28 free fermions in an octomino

· A B ·
C D E F
G · H ·

A to H are unit squares. Spinless fermions fill the lowest 28 levels λₙ of the continuum −∇² in their union, which has hard walls. Bound each level and the total energy. What would spin change?

Bounds are rounded outwards (lower ones down, upper ones up). Gaps and percentages come from the printed bounds.

With area 8, the Li–Yau bound on the sum is 2π×28²/8 ≥ 615.7. Cutting the region into rectangles, and freeing each side that isn't entirely wall, lowers every level. A rectangle's levels are π² times the sum of (half-waves/length)² along x and y:

piece | size | hard on | levels/π²
AB | 2×1 | left, right, top | (1/2)² + (1/2)² = 1/2; 1 + (1/2)² = 5/4; (1/2)² + (3/2)² = 5/2; (3/2)² + (1/2)² = 5/2; 1 + (3/2)² = 13/4; 2² + (1/2)² = 17/4; too high: (3/2)² + (3/2)² = 9/2
CDE | 3×1 | left | (1/6)² + 0 = 1/36; (1/2)² + 0 = 1/4; (5/6)² + 0 = 25/36; (1/6)² + 1 = 37/36; (1/2)² + 1 = 5/4; (7/6)² + 0 = 49/36; (5/6)² + 1 = 61/36; (3/2)² + 0 = 9/4; (7/6)² + 1 = 85/36; (3/2)² + 1 = 13/4; (11/6)² + 0 = 121/36; (1/6)² + 2² = 145/36; (1/2)² + 2² = 17/4; too high: (11/6)² + 1 = 157/36
F | 1×1 | right, bottom, top | (1/2)² + 1 = 5/4; (3/2)² + 1 = 13/4; (1/2)² + 2² = 17/4; too high: (3/2)² + 2² = 25/4
G, H | 1×1 | left, right, bottom | 1 + (1/2)² = 5/4; 1 + (3/2)² = 13/4; 2² + (1/2)² = 17/4; too high: 2² + (3/2)² = 25/4

Hard partitions raise every level:

piece | size | levels/π²
ABDE | 2×2 | (1/2)² + (1/2)² = 1/2; (1/2)² + 1 = 5/4; 1 + (1/2)² = 5/4; 1 + 1 = 2; (1/2)² + (3/2)² = 5/2; (3/2)² + (1/2)² = 5/2; 1 + (3/2)² = 13/4; (3/2)² + 1 = 13/4; (1/2)² + 2² = 17/4; 2² + (1/2)² = 17/4; (3/2)² + (3/2)² = 9/2; 1 + 2² = 5; 2² + 1 = 5; (3/2)² + 2² = 25/4; 2² + (3/2)² = 25/4; too high: (1/2)² + (5/2)² = 13/2
CG | 1×2 | 1 + (1/2)² = 5/4; 1 + 1 = 2; 1 + (3/2)² = 13/4; 2² + (1/2)² = 17/4; 1 + 2² = 5; 2² + 1 = 5; 2² + (3/2)² = 25/4; too high: 1 + (5/2)² = 29/4
F, H | 1×1 | 1 + 1 = 2; 1 + 2² = 5; 2² + 1 = 5; too high: 2² + 2² = 8

Crouzeix–Raviart levels μₙ on triangles of diameter at most h give 1/λₙ ≤ 1/μₙ + (0.1893h)² (Liu). This proves λ₃₁ ≥ 62.6, which lets the Lehmann–Goerisch method turn 30 piecewise polynomial Ritz functions into lower bounds. Level by level, there are four lower bounds and two upper ones:

n | ≥ cut | ≥ enclosing 4×3 box | ≥ Liu | ≥ Lehmann | ≤ Ritz | ≤ partitioned
1 | 0.27 | 1.71 | 4.14 | 4.16157 | 4.16158 | 4.94
2 | 2.46 | 3.56 | 8.28 | 8.34306 | 8.34309 | 12.34
3 | 4.93 | 5.00 | 9.50 | 9.55240 | 9.55242 | 12.34
4 | 6.85 | 6.64 | 11.88 | 11.93678 | 11.93680 | 12.34
5 | 10.14 | 6.85 | 14.61 | 14.68581 | 14.68583 | 19.74
6 | 12.33 | 9.93 | 14.68 | 14.74721 | 14.74723 | 19.74
7 | 12.33 | 10.48 | 16.76 | 16.83297 | 16.83299 | 19.74
8 | 12.33 | 10.96 | 19.64 | 19.73920 | 19.73921 | 19.74
9 | 12.33 | 12.33 | 21.76 | 21.90272 | 21.90275 | 24.68
10 | 12.33 | 14.25 | 22.93 | 23.08601 | 23.08605 | 24.68
11 | 13.43 | 15.42 | 27.52 | 27.74486 | 27.74491 | 32.08
12 | 16.72 | 16.51 | 27.97 | 28.16065 | 28.16068 | 32.08
13 | 22.20 | 18.16 | 28.92 | 29.15601 | 29.15606 | 32.08
14 | 23.30 | 19.73 | 31.11 | 31.38954 | 31.38960 | 41.95
15 | 24.67 | 19.80 | 34.92 | 35.23839 | 35.23846 | 41.95
16 | 24.67 | 20.01 | 36.13 | 36.48537 | 36.48547 | 41.95
17 | 32.07 | 23.09 | 38.09 | 38.57753 | 38.57780 | 44.42
18 | 32.07 | 23.30 | 40.70 | 41.13004 | 41.13026 | 49.35
19 | 32.07 | 25.29 | 41.99 | 42.36392 | 42.36415 | 49.35
20 | 32.07 | 26.59 | 43.94 | 44.38474 | 44.38498 | 49.35
21 | 32.07 | 27.41 | 44.85 | 45.29022 | 45.29052 | 49.35
22 | 33.17 | 28.03 | 45.77 | 46.21175 | 46.21206 | 49.35
23 | 39.75 | 29.88 | 47.18 | 47.68158 | 47.68190 | 49.35
24 | 41.94 | 31.32 | 48.81 | 49.34768 | 49.34812 | 49.35
25 | 41.94 | 32.07 | 48.81 | 49.34768 | 49.34812 | 49.35
26 | 41.94 | 32.96 | 53.26 | 53.98543 | 53.98630 | 61.69
27 | 41.94 | 32.96 | 53.48 | 54.23963 | 54.24048 | 61.69
28 | 41.94 | 34.61 | 56.73 | 57.48536 | 57.48745 | 61.69

Below, bracketing sums the cut and partitioned columns, and the finer Liu row and the last row sum theirs. The other rows are separate runs. Rows with a polynomial degree use Lehmann–Goerisch and Ritz, on meshes that are plain or graded towards the re-entrant corners. Liu's totals are compared with the last upper bound.

method | size | total ≥ | total ≤ | gap/upper | time
bracketing | 5 and 4 pieces | 654 | 1017 | 36% | –
Liu, h = 0.25 | 736 edges | 787.7 | – | 13% | 80 ms
Liu, h = 0.063 | 12160 edges | 894.3 | – | 0.99% | 2.0 s
degree 2 | 225 functions | no bound, as Ritz value 30 is 65.08 | 928.5 | – | 10 ms
degree 3 | 529 functions | 889 | 906 | 1.9% | 40 ms
degree 3, graded | 1039 functions | 896.0 | 904.8 | 0.97% | 80 ms
degree 5, graded | 4421 functions | 903.2081 | 903.2153 | 0.00080% | 0.4 s

With spin ½, the 28 particles can share orbitals.

up, down | lower | upper | share of the polarized energy
27, 1 | 849.88 | 849.89 | 94%
26, 2 | 803.98 | 804.00 | 89%
25, 3 | 759.55 | 759.56 | 84%
24, 4 | 722.14 | 722.15 | 80%
23, 5 | 687.48 | 687.49 | 76%
22, 6 | 654.54 | 654.55 | 72%
21, 7 | 625.16 | 625.18 | 69%
20, 8 | 599.61 | 599.62 | 66%
19, 9 | 577.13 | 577.14 | 64%
18, 10 | 557.85 | 557.86 | 62%
17, 11 | 544.47 | 544.48 | 60%
16, 12 | 534.05 | 534.06 | 59%
15, 13 | 526.72 | 526.73 | 58%
14, 14 | 522.87 | 522.88 | 58%